Which excitation classes a density-matrix bound needs: ClNF⁺ with N–F at 1.5 Å, (8e, 7o)

The model geometry is Cs, with these bond lengths in Å: N–F 1.26; N–Cl 1.60. Angle: Cl–N–F 112°. From there N–F is set to 1.5 Å, the pieces moving rigidly. H is the Coulomb Hamiltonian of 8 electrons in the 7 natural orbitals of a ¹A′ CASSCF/cc-pVDZ solution, with 12 inner orbitals (11 a′, 1 a″) kept full. This finite model is defined by its integrals in double precision, and its lower bounds say nothing about the continuum.

Orbitals (Cs labels; main atomic weights):
1 (a″): F 2pπ
2 (a′): σ(N–Cl); N 2p 51%, Cl 3p 46%
3 (a″): π(N–Cl); Cl 3p 69%, N 2p 30%
4 (a′): σ(N–F); F 2p 59%, N 2p 39%
5 (a″): π*(N–F, N–Cl); N 2p 62%, Cl 3p 28%
6 (a′): σ*(N–F); N 2p 47%, F 2p 36%
7 (a′): σ*(N–Cl); Cl 3p 42%, N 2p 40%

The determinant Φ with occupations |2222000⟩ lies at −612.7857 hartree. E is H's lowest singlet eigenvalue, in millihartree (mEh) from there, and −E will be called the correlation energy. If operators are sorted by whether each index is filled or empty in Φ, which classes tighten the lower bound?

Energy bounds are rounded outwards (lower ones down, upper ones up). The gaps and percentages that follow come from the printed numbers.

⟨H⟩ is linear in the one- and two-electron density matrices (the moments), so its minimum under conditions that every state obeys is a lower bound, here certified in interval arithmetic. The minimizing moments are called the optimum. With annihilators a, occupations n = a†a and their total N, ⟨B†B⟩ ≥ 0 for any linear combination B of monomials aa (D), a†a† (Q) or a†a (G). For aaa (T1) or a†aa (T2), the three-electron terms cancel in ⟨B†B + BB†⟩ ≥ 0. The moments are spin-invariant, and obey the sum rules ⟨X(N − 8)⟩ = ⟨XS_z⟩ = 0 for X = 1 or a†a.

Full CI (254 ¹A′ functions) gives a state Ψ with the leading weights |2222000⟩ 0.876, |2220020⟩ 0.030, |2202200⟩ 0.025, |1221110⟩ 0.021, |2112101⟩ 0.018, |2022002⟩ 0.0079 and occupations 1.964, 1.953, 1.919, 1.901, 0.115, 0.102, 0.046. Ψ proves E ≤ −170.298 and is numerically exact, so a lower bound's gap to that is its own slack. DQG gives E ≥ −182.74 in 0.1 s, a gap of 12.442 mEh, or 7.3% of the correlation energy.

Write o for an annihilator on the filled orbitals 1, 2, 3 and 4, and v for one on the empty 5, 6 and 7. The column Φ has ⟨B†B⟩, or ⟨B†B + BB†⟩, in Φ for a monomial B on distinct spin orbitals. Moments are uncertified. Barring one class of monomials from the B of DQG gives:
class | monomials | Φ | E ≥ without it | factor on the gap
oo (D) | C(8,2) = 28 | 1 | −186.46 | ×1.30
ov (D) | 8×6 = 48 | 0 | −183.53 | ×1.06
vv (D) | C(6,2) = 15 | 0 | −186.53 | ×1.30
o†o† (Q) | C(8,2) = 28 | 0 | −197.1 | ×2.15
o†v† (Q) | 8×6 = 48 | 0 | −192.0 | ×1.74
v†v† (Q) | C(6,2) = 15 | 1 | −193.1 | ×1.83
o†o (G) | 8×8 = 64 | 0 | −405 | ×18.9
o†v (G) | 8×6 = 48 | 0 | −751 | ×46.7
v†o (G) | 6×8 = 48 | 1 | −708 | ×43.2
v†v (G) | 6×6 = 36 | 0 | −386 | ×17.3

Without vv, the optimum violates D, for example on orbitals 4 [σ(N–F)], 6 [σ*(N–F)] and 7 [σ*(N–Cl)]. Take B₁ = a₄↓a₄↑, B₂ = a₆↓a₆↑ and B₃ = a₇↓a₇↑.
rounded mean of | Ψ | optimum
B₁†B₁ = n₄↑n₄↓ | 0.936 | 0.933
B₂†B₂ = n₆↑n₆↓ | 0.035 | 0.039
B₃†B₃ = n₇↑n₇↓ | 0.010 | 0.011
B₁†B₂ = a†₄↑a†₄↓a₆↓a₆↑ | −0.173 | −0.189
B₁†B₃ = a†₄↑a†₄↓a₇↓a₇↑ | −0.006 | −0.049
B₂†B₃ = a†₆↑a†₆↓a₇↓a₇↑ | 0.002 | −0.016
For B = B₁ + 3B₂ + 3B₃, the last column gives ⟨B†B⟩ = 0.933 + 9×0.039 + 9×0.011 − 6×0.189 − 6×0.049 − 18×0.016 = −0.333, against 0.303 in Ψ.

Without o†o†, the optimum violates Q, for example on orbitals 3 [π(N–Cl)] and 5 [π*(N–F, N–Cl)]. Take B₁ = a†₅↑a†₅↓ and B₂ = a†₃↑a†₃↓.
rounded mean of | Ψ | optimum
B₁†B₁ = (1−n₅↑)(1−n₅↓) = 1 − n₅↑ − n₅↓ + n₅↑n₅↓ | 0.919 | 0.873
B₂†B₂ = (1−n₃↑)(1−n₃↓) = 1 − n₃↑ − n₃↓ + n₃↑n₃↓ | 0.029 | 0.015
B₁†B₂ = a₅↓a₅↑a†₃↑a†₃↓ = a†₃↑a†₃↓a₅↓a₅↑ | −0.156 | −0.197
In the last column the cross term's size exceeds the Cauchy–Schwarz limit √(0.873×0.015) = 0.114. For B = B₁ + 3B₂, ⟨B†B⟩ = 0.873 + 9×0.015 − 6×0.197 = −0.174, against 0.244 in Ψ.

Without o†v, the optimum violates G, for example on orbitals 2 [σ(N–Cl)], 4 [σ(N–F)], 6 [σ*(N–F)] and 7 [σ*(N–Cl)]. Take B₁ = a†₆↑a₄↑, B₂ = a†₄↓a₆↓ and B₃ = a†₂↑a₇↑.
rounded mean of | Ψ | optimum
B₁†B₁ = n₄↑(1−n₆↑) = n₄↑ − n₄↑n₆↑ | 0.948 | 0.798
B₂†B₂ = (1−n₄↓)n₆↓ = n₆↓ − n₄↓n₆↓ | 0.048 | 0.162
B₃†B₃ = (1−n₂↑)n₇↑ = n₇↑ − n₂↑n₇↑ | 0.021 | 0.131
B₁†B₂ = a†₄↑a₆↑a†₄↓a₆↓ = a†₄↑a†₄↓a₆↓a₆↑ | −0.173 | −0.346
B₁†B₃ = a†₄↑a₆↑a†₂↑a₇↑ = −a†₂↑a†₄↑a₇↑a₆↑ | 0.015 | 0.255
B₂†B₃ = a†₆↓a₄↓a†₂↑a₇↑ = −a†₂↑a†₆↓a₇↑a₄↓ | −0.005 | 0.034
For B = B₁ + B₂ − B₃, the last column gives ⟨B†B⟩ = 0.798 + 0.162 + 0.131 − 2×0.346 − 2×0.255 − 2×0.034 = −0.179, against 0.651 in Ψ.

Now add one three-index class to DQG. An eigenvalue is the least value of a condition's mean square over B with coefficients of norm 1, here at the DQG optimum (– if above −10⁻⁵).
class | monomials | Φ | eigenvalue | E ≥ | gap closed
ooo (T1) | C(8,3) = 56 | 1 | – | −182.74 | 0%
oov (T1) | C(8,2)×6 = 168 | 0 | −0.0089 | −180.37 | 19%
ovv (T1) | 8×C(6,2) = 120 | 0 | −0.0092 | −180.68 | 17%
vvv (T1) | C(6,3) = 20 | 1 | – | −182.74 | 0%
o†oo (T2) | 8×C(8,2) = 224 | 0 | – | −182.74 | 0%
o†ov (T2) | 8×8×6 = 384 | 0 | −0.0078 | −179.77 | 24%
o†vv (T2) | 8×C(6,2) = 120 | 1 | – | −182.74 | 0%
v†oo (T2) | 6×C(8,2) = 168 | 1 | – | −182.74 | 0%
v†ov (T2) | 6×8×6 = 288 | 0 | −0.0067 | −180.74 | 16%
v†vv (T2) | 6×C(6,2) = 90 | 0 | – | −182.74 | 0%

Within o†ov, the DQG optimum violates T2, for example on orbitals 2 [σ(N–Cl)], 4 [σ(N–F)], 6 [σ*(N–F)] and 7 [σ*(N–Cl)]. Take B₁ = a†₂↓a₆↑a₂↑ and B₂ = a†₄↓a₇↑a₂↑ (braces are anticommutators).
rounded mean of | Ψ | DQG
{B₁†, B₁} = n₂↑(1−n₂↓)n₆↑ + (1−n₂↑)n₂↓(1−n₆↑) = n₂↓ − n₂↑n₂↓ + n₂↑n₆↑ − n₂↓n₆↑ | 0.012 | 0.012
{B₂†, B₂} = n₂↑(1−n₄↓)n₇↑ + (1−n₂↑)n₄↓(1−n₇↑) | 0.003 | −0.001
{B₁†, B₂} = −[n₂↑ + (1−n₂↑)]a†₄↓a†₆↑a₇↑a₂↓ = −a†₄↓a†₆↑a₇↑a₂↓ | 0.000 | −0.007
The last column's −0.001 for B₂ is already impossible, and the cross term makes it worse. For B = B₁ + 2B₂, ⟨B†B + BB†⟩ = 0.012 − 4×0.001 − 4×0.007 = −0.020, against 0.024 in Ψ. Alone, this 2×2 block gives E ≥ −182.64, closing 0.8% of the gap.

Two classes in the same B also bring their cross terms. The best six of the 21 pairs within T1 or T2:
pair | their separate shares | E ≥ | gap closed
o†ov with v†vv | 24% and 0% | −177.96 | 38%
o†ov with v†ov | 24% and 16% | −178.09 | 37%
o†oo with v†ov | 0% and 16% | −178.18 | 37%
oov with ovv | 19% and 17% | −178.56 | 34%
o†ov with v†oo | 24% and 0% | −179.15 | 29%
o†oo with o†ov | 0% and 24% | −179.37 | 27%

Across o†ov and v†vv, the DQG optimum violates T2, for example on orbitals 2 [σ(N–Cl)], 4 [σ(N–F)], 6 [σ*(N–F)] and 7 [σ*(N–Cl)]. Take B₁ = a†₇↓a₇↑a₆↑ and B₂ = a†₄↓a₇↑a₂↑.
rounded mean of | Ψ | DQG
{B₁†, B₁} = n₆↑n₇↑(1−n₇↓) + (1−n₆↑)(1−n₇↑)n₇↓ = n₇↓ + n₆↑n₇↑ − n₆↑n₇↓ − n₇↑n₇↓ | 0.011 | 0.014
{B₂†, B₂} = n₂↑(1−n₄↓)n₇↑ + (1−n₂↑)n₄↓(1−n₇↑) | 0.003 | −0.001
{B₁†, B₂} = [n₇↑ + (1−n₇↑)]a†₄↓a†₆↑a₇↓a₂↑ = a†₄↓a†₆↑a₇↓a₂↑ | 0.000 | −0.007
The last column's −0.001 for B₂ is already impossible, and the cross term makes it worse. For B = B₁ + 2B₂, ⟨B†B + BB†⟩ = 0.014 − 4×0.001 − 4×0.007 = −0.018, against 0.023 in Ψ. Alone, this 2×2 block gives E ≥ −182.64, closing 0.8% of the gap.

Across o†ov and v†ov, the DQG optimum violates T2, for example on orbitals 1 [F 2pπ], 2 [σ(N–Cl)], 5 [π*(N–F, N–Cl)] and 7 [σ*(N–Cl)]. Take B₁ = a†₁↓a₇↑a₂↑ and B₂ = a†₅↓a₇↑a₂↑.
rounded mean of | Ψ | DQG
{B₁†, B₁} = (1−n₁↓)n₂↑n₇↑ + n₁↓(1−n₂↑)(1−n₇↑) = n₁↓ − n₁↓n₂↑ − n₁↓n₇↑ + n₂↑n₇↑ | 0.0026 | 0.0003
{B₂†, B₂} = n₂↑(1−n₅↓)n₇↑ + (1−n₂↑)n₅↓(1−n₇↑) | 0.0021 | −0.0002
{B₁†, B₂} = −[n₂↑n₇↑ − (1−n₂↑)(1−n₇↑)]a†₅↓a₁↓ = (1 − n₂↑ − n₇↑)a†₅↓a₁↓ | −0.0002 | 0.0007
The last column's −0.0002 for B₂ is already impossible, and the cross term makes it worse. For B = B₁ − B₂, ⟨B†B + BB†⟩ = 0.0003 − 0.0002 − 2×0.0007 = −0.0013, against 0.0051 in Ψ. Alone, this 2×2 block gains next to nothing.

From the best pair, classes are added according to the eigenvalue that they expose at the last optimum.
added | eigenvalue | spin-adapted operators | E ≥ | gap over −E | DQG gap closed | seconds
o†ov, v†vv | −0.013 | 180 | −177.96 | 4.5% | 38% | 0.3
v†ov | −0.0024 | 288 | −177.16 | 4.0% | 45% | 0.5
v†oo | −0.0029 | 354 | −175.47 | 3.0% | 58% | 0.7
o†oo | −0.0015 | 442 | −173.11 | 1.7% | 77% | 1.2
o†vv | −0.00084 | 490 | −172.124 | 1.1% | 85% | 1.5
ooo, oov, ovv, vvv | not calculated | 637 | −172.122 | 1.1% | 85% | 1.6

With 28% of the operators, o†ov and v†vv bring 45% of what all of T1 and T2 bring.